Building the Kantorovich potential of five electrons on 6 sites of a square lattice

A finite lattice model has five electrons, at most two per site. The sites are A (0,0), B (1,0), C (2,0), D (0,1), E (1,1), F (1,2):

  A B C
  D E
    F

The softened Coulomb pair energy 180/(r + 2) is rounded to w = 60, 53, 45, 42 at squared distances r² = 1, 2, 4, 5. A pair on one site has w = 90. The mean occupations are ρ = A 0.5, B 1.1, C 1.9, D 0.4, E 0.7, F 0.4. A plan is a mixture of configurations (lists of occupied sites) with these means, and V is the least mean repulsion of any plan. No quantum state with these occupations has less.

The pair energies are
   A  B  C  D  E  F
A 90 60 45 60 53 42
B    90 60 53 60 45
C       90 42 53 42
D          90 60 53
E             90 60
F                90

Given any potential u on the sites, call a configuration's repulsion minus its sum of u its net energy. If c is the lowest of the 126 net energies, averaging gives V ≥ c + Σ u_i ρ_i. Start from u = 0. The lowest configuration is ABCDF, so V ≥ c = 60 + 45 + 60 + 42 + 60 + 53 + 45 + 42 + 42 + 53 = 502.

If every lowest configuration has at most k electrons in a set S, but ρ(S) > k, raising u on S by δ gains δ(ρ(S) − k), until a fuller configuration ties. Each step scans many sets for an S with a large gain. It lists the configurations that are lowest, then one that ties with them soonest and its present net energy.
1. S = BCE has ρ = 3.7 but gets 2 from ABCDF. ABCEF has 3 there, at 520, so δ = 18. Now u = (0, 18, 18, 0, 18, 0), c = 466, V ≥ 532.6.
2. S = BCE has ρ = 3.7 but gets at most 3 from ABCDF, ABCEF. BCCEF has 4 there, at 565 − 18 − 18 − 18 − 18 = 493, so δ = 27. Now u = (0, 45, 45, 0, 45, 0), c = 385, V ≥ 551.5.
3. S = ABCD has ρ = 3.9 but gets 3 from ABCEF, BCCEF. BCCDE has 4 there, at 573 − 45 − 45 − 45 − 45 = 393, so δ = 8. Now u = (8, 53, 53, 8, 45, 0), c = 361, V ≥ 558.7.
4. S = ABC has ρ = 3.5 but gets 3 from ABCEF, BCCDE, BCCEF. ABCCF has 4 there, at 531 − 8 − 53 − 53 − 53 = 364, so δ = 3. Now u = (11, 56, 56, 8, 45, 0), c = 352, V ≥ 560.2.
5. S = B has ρ = 1.1 but gets 1 from ABCCF, ABCEF, BCCDE, BCCEF. BBCEF has 2 there, at 575 − 56 − 56 − 56 − 45 = 362, so δ = 10. Now u = (11, 66, 56, 8, 45, 0), c = 342, V ≥ 561.2.
6. S = ABCE has ρ = 4.2 but gets 4 from ABCCF, ABCEF, BBCEF, BCCDE, BCCEF. ABCCE has 5 there, at 579 − 11 − 66 − 56 − 56 − 45 = 345, so δ = 3. Now u = (14, 69, 59, 8, 48, 0), c = 330, V ≥ 561.8.

The lowest configurations can now be mixed into ρ, and such a plan attains the bound:
probability | configuration | repulsion | sum of u
0.4 | BCCDE | 60 + 60 + 53 + 60 + 90 + 42 + 53 + 42 + 53 + 60 = 573 | 243
0.3 | ABCCF | 60 + 45 + 45 + 42 + 60 + 60 + 45 + 90 + 42 + 42 = 531 | 201
0.2 | ABCCE | 60 + 45 + 45 + 53 + 60 + 60 + 60 + 90 + 53 + 53 = 579 | 249
0.1 | BBCEF | 90 + 60 + 60 + 45 + 60 + 60 + 45 + 53 + 42 + 60 = 575 | 245
Hence V = 0.4·573 + 0.3·531 + 0.2·579 + 0.1·575 = 561.8, which is 208.63 below the mean field, ½Σ_ij w_ij ρ_i ρ_j = 770.43. Relative to that 208.63, the gap was 29% initially, 14% after step 1, 1.5% after step 3 and 0.29% after step 5.